Cutting a benzenoid C₃₄H₂₀ hydrocarbon of eight rings into fragments: lower bounds in the Hubbard model

The molecule is C₃₄H₂₀, with the SMILES c1ccc2cc3cc4c(cc3cc2c1)c1ccccc1c1cc2cc3ccccc3cc2cc14. Its 34 carbons, numbered in that order, have one π orbital each, and the 41 bonds are 1–2–…–14, 15–16–…–34, 1–14, 4–13, 6–11, 8–34, 9–15, 15–20, 21–34, 23–32 and 25–30. The Hamiltonian is H = −t Σ hᵢⱼ + U Σ nᵢ↑nᵢ↓, where hᵢⱼ = Σσ (c†ᵢσ cⱼσ + h.c.) hops along a bond. Here t = 1 and U = 12, so energies are in units of t.

We bound E₀, the lowest energy of this finite lattice model with 34 π electrons, using interacting pieces of at most six atoms.

Bounds are rounded outwards (lower ones down, upper ones up). Gaps and percentages come from the printed numbers.

From above, the best determinant found, which breaks spin symmetry with |n↑ − n↓| up to 0.97, gives −6.762 and a matrix-product state of bond dimension 300 gives E₀ ≤ −8.737, with a hopping energy of −17.1. For a lower bound, put xᵢ = nᵢ − 1 and qᵢ = xᵢ²/2. Since Σxᵢ = 0, the on-site terms equal 12Σqᵢ. If H is cut into pieces, E₀ is at least the sum of their lowest eigenvalues, each taken over all electron numbers N and spins S (Anderson's bound).

Start with the stars (an atom and its neighbours). Each term is shared equally among those of the 34 pieces that contain it. Like pieces share a row.

piece | how many | N, S | energy ≥
−(1/2)(h₁₂ + h₂₃) + 4(q₁ + q₂ + q₃) | 6 | 3, 1/2 | −0.3539
−(1/2)(h₁,₁₄ + h₁₃,₁₄) + 4(q₁ + q₁₄) + 3q₁₃ | 6 | 3, 1/2 | −0.3773
−(1/2)(h₃₄ + h₄₅ + h₄,₁₃) + 4(q₃ + q₅) + 3(q₄ + q₁₃) | 8 | 4, 1 | −0.5516
−(1/2)(h₄₅ + h₅₆) + 3(q₄ + q₆) + 4q₅ | 8 | 3, 1/2 | −0.3998
−(1/2)(h₇₈ + h₈₉ + h₈,₃₄) + 4q₇ + 3(q₈ + q₉ + q₃₄) | 6 | 4, 1 | −0.5769

So E₀ ≥ −6×0.3539 − 6×0.3773 − 8×0.5516 − 8×0.3998 − 6×0.5769 = −15.4598. The pieces' ground states disagree: ⟨h₁₅,₁₆⟩ is 0.61 in {9, 15, 16, 20} but 0.79 in {15, 16, 17} (the symmetry-averaged trial state has 0.43), and ⟨q₈⟩ is 0.026 in {6, 7, 8} but 0.071 in {7, 8, 9, 34} (the trial state has 0.024). Moving a little of a term to the piece where it contributes the higher energy raises the sum.

The next table tunes the shares, then adds a free-electron piece that spans the whole graph (its minimum is −Σ|one-electron levels|), and then lets overlapping pieces trade terms Sᵢ·Sⱼ, xᵢxⱼ and longer hops that cancel in the sum.

pieces | how many | atoms in each | equal | tuned | free piece | trades | gap/hopping energy | seconds
bonds | 41 | 2 | −29.17 | −28.88 | −28.30 | −28.30 | 114% | 2.8
stars | 34 | 3–4 | −15.46 | −11.10 | −11.10 | −11.02 | 13% | 6.9
connected triples | 62 | 3 | −17.47 | −13.81 | −13.81 | −13.78 | 29% | 9.7
hexagons | 8 | 6 | −12.32 | −12.13 | −12.13 | −12.11 | 20% | 9.2
connected sets of four | 107 | 4 | −16.50 | −10.76 | −10.76 | −10.32 | 9.3% | 120
bonds with all their neighbours | 41 | 4–6 | −14.36 | −10.01 | −10.01 | −9.73 | 5.8% | 69

For the bonds with all their neighbours, the three steps remove 77%, 0% and 5% of the equal shares' gap. The stars end above the hexagons, although the latter have up to six atoms.

Here is a whole certificate on the stars, with the shares from the column “tuned” rounded. Copies are images under the twofold symmetry of H. A piece's slack is its mean in the symmetry-averaged trial state less its bound.

piece | copies | N, S | energy ≥ | slack
−0.5h₁₂ − 0.55h₂₃ − 0.1q₁ + 10.9q₂ + 1.7q₃ | 2 | 2, 0 or 4, 0 | −0.297 | 0.050
−0.5h₁₂ − 0.55h₁,₁₄ + 10.9q₁ − 0.1q₂ + 1.7q₁₄ | 2 | 2, 0 or 4, 0 | −0.297 | 0.050
−0.45h₁,₁₄ − 0.4h₁₃,₁₄ + 1.2q₁ − 0.05q₁₃ + 8.65q₁₄ | 2 | 3, 1/2 | −0.246 | 0.046
−0.45h₂₃ − 0.4h₃₄ + 1.2q₂ + 8.65q₃ − 0.05q₄ | 2 | 3, 1/2 | −0.246 | 0.046
−0.6h₃₄ − 0.65h₄₅ − 0.5h₄,₁₃ + 1.65q₃ + 11.65q₄ + 2.1q₅ − 0.1q₁₃ | 2 | 3, 1/2 or 5, 1/2 | −0.462 | 0.107
−0.35(h₄₅ + h₅₆) + 0.5q₄ + 7.8q₅ + 0.05q₆ | 2 | 3, 1/2 | −0.198 | 0.050
−0.5h₄,₁₃ − 0.65h₁₂,₁₃ − 0.6h₁₃,₁₄ − 0.1q₄ + 2.1q₁₂ + 11.6q₁₃ + 1.65q₁₄ | 2 | 3, 1/2 or 5, 1/2 | −0.464 | 0.108
−0.65(h₅₆ + h₆₇) − 0.5h₆,₁₁ + 2.1q₅ + 11.9q₆ + 1.95q₇ − 0.1q₁₁ | 2 | 3, 1/2 or 5, 1/2 | −0.476 | 0.111
−0.35(h₆₇ + h₇₈) + 0.15q₆ + 7.8q₇ + 0.5q₈ | 2 | 3, 1/2 | −0.195 | 0.048
−0.5h₆,₁₁ − 0.65(h₁₀,₁₁ + h₁₁,₁₂) − 0.1q₆ + 1.95q₁₀ + 11.85q₁₁ + 2.1q₁₂ | 2 | 3, 1/2 or 5, 1/2 | −0.478 | 0.112
−0.65h₇₈ − 0.5(h₈₉ + h₈,₃₄) + 2.25q₇ + 11.05q₈ + 0.35q₉ + 0.3q₃₄ | 2 | 4, 1 | −0.443 | 0.107
−0.5(h₈₉ + h₉,₁₅) − 0.65h₉,₁₀ + 0.15q₈ + 11.05q₉ + 2.25q₁₀ + 0.55q₁₅ | 2 | 4, 1 | −0.441 | 0.105
−0.35(h₉,₁₀ + h₁₀,₁₁) + 0.4q₉ + 7.8q₁₀ + 0.2q₁₁ | 2 | 3, 1/2 | −0.196 | 0.047
−0.5(h₉,₁₅ + h₁₅,₂₀) − 0.6h₁₅,₁₆ + 0.2q₉ + 11q₁₅ + 1.75q₁₆ + 0.5q₂₀ | 2 | 4, 1 | −0.426 | 0.108
−0.35(h₁₁,₁₂ + h₁₂,₁₃) + 0.05q₁₁ + 7.8q₁₂ + 0.55q₁₃ | 2 | 3, 1/2 | −0.197 | 0.050
−0.4h₁₅,₁₆ − 0.45h₁₆,₁₇ − 0.05q₁₅ + 8.8q₁₆ + 1.25q₁₇ | 2 | 3, 1/2 | −0.241 | 0.043
−0.55h₁₆,₁₇ − 0.5h₁₇,₁₈ + 1.45q₁₆ + 10.7q₁₇ + 0.05q₁₈ | 2 | 3, 1/2 | −0.301 | 0.049

So E₀ ≥ −2×0.297 − 2×0.297 − 2×0.246 − 2×0.246 − 2×0.462 − 2×0.198 − 2×0.464 − 2×0.476 − 2×0.195 − 2×0.478 − 2×0.443 − 2×0.441 − 2×0.196 − 2×0.426 − 2×0.197 − 2×0.241 − 2×0.301 = −11.208. The slacks of all copies add up to 2.474, which is this certificate's gap up to rounding, and 9% of that lies in the piece on {6, 10, 11, 12} and its image. The best entry in the table of all the cuts gives −9.73 ≤ E₀ ≤ −8.737.